Frustrating spins 1/2 on a polyhedron of 4 triangles and 6 quadrilaterals

All 10 sites have spin s = 1/2. H = Σ J Sᵢ·Sⱼ over 18 bonds:
J = 1 on 1–8, 2–10, 3–4, 4–5, 4–7, 5–6, 5–10, 6–7, 6–9, 7–8, 8–9, 9–10
J = x on 1–2, 1–3, 2–3, 4–8, 4–10, 8–10
As x rises from 0, bound the first point x* at which the ground state's total spin changes.

Bounds are rounded outwards (lower ones down, upper ones up), and the intercepts and slopes of the states' lines are rounded up. Percentages come from the printed bounds.

Write H = A + xB. For x ≤ 0, Lieb–Mattis applies to the sublattices {1,2,3,5,7,9} and {4,6,8,10}, of spins 6×1/2 = 3 and 4×1/2 = 2, so S = 1. Let E be the lowest energy with S = 1, and F that of the other 5 sectors. Certified diagonalization (<0.1 s) gives, at x = 0:
S | multiplets | energy ≥ | slope ⟨B⟩ ≤
0 | 42 | −4.331 | −0.274
1 | 90 | −4.720 | 0.954
2 | 75 | −3.658 | 1.302
3 | 35 | −2.126 | 1.384
4 | 9 | 0.145 | 1.501
The one sector left out has energy ≥ 2.999.

Split B into solvable pieces, with S(…) summing spins:
  0.5 S(1,2,3)² ≥ 0.5×(1/2)×(3/2) = 0.375
  0.5 S(4,8,10)² ≥ 0.5×(1/2)×(3/2) = 0.375
Subtract the squares' s(s+1) terms, 3×0.75 = 2.25. So B ≥ 0.375 + 0.375 − 2.25 = −1.5. By Weyl, F ≥ −4.331 − 1.5x while E's state at x = 0 gives E ≤ −4.719 + 0.954x, so x* ≥ 0.388/2.454 ≥ 0.158.

E and F are concave, so they lie above their chords and below their states' lines ⟨A⟩ + x⟨B⟩. The spin holds while one of E's lines is under F's chords, and has changed once one of F's lines is under E's chords. A coarse scan first finds the spin changed at x = 0.5, so start there.
x = 0.5: E ≥ −4.471 with line −4.418 − 0.104x, and F ≥ −4.517 (S = 0) with line −4.274 − 0.483x.
  −4.418 − 0.104x minus F's chord is −0.087 at 0 and 0.047 at 0.5, so x* ≥ 0.5×0.087/0.134 ≥ 0.32.
  −4.274 − 0.483x minus E's chord is 0.446 at 0 and −0.0445 at 0.5, so x* ≤ 0.5×0.446/0.4905 ≤ 0.46.
x = 0.4: E ≥ −4.474 with line −4.541 + 0.169x, and F ≥ −4.471 (S = 0) with line −4.297 − 0.433x.
  [0, 0.4] is safe: at worst, at 0.4, −4.473 < −4.471.
  −4.541 + 0.169x minus F's chord is −0.0024 at 0.4 and 0.0605 at 0.5, so x* ≥ 0.4 + 0.1×0.0024/0.0629 ≥ 0.4038.
  −4.297 − 0.433x minus E's chord is 0.0038 at 0.4 and −0.0425 at 0.5, so x* ≤ 0.4 + 0.1×0.0038/0.0463 ≤ 0.4083.
x = 0.41: E ≥ −4.4722 with line −4.5304 + 0.142x, and F ≥ −4.4747 (S = 0) with line −4.295 − 0.438x.
  −4.5304 + 0.142x minus F's chord is −0.0026 at 0.4 and 0.00252 at 0.41, so x* ≥ 0.4 + 0.01×0.0026/0.00512 ≥ 0.4050.
  −4.295 − 0.438x minus E's chord is 0.0038 at 0.4 and −0.00238 at 0.41, so x* ≤ 0.4 + 0.01×0.0038/0.00618 ≤ 0.4062.

So 0.4050 ≤ x* ≤ 0.4062. The width is 0.30% of the lower end, and Weyl's bound reached 39% of that end. To first order in x, S = 0 would cross at (−4.331 + 4.72)/(0.954 + 0.274) ≈ 0.317. Classical spins start to cant near 0.177. Further diagonalization finds a ground state with S = 0 at x = 0.407, 0.5 and 1; S = 1 at x = 1.5, 2, 3, 5 and 10.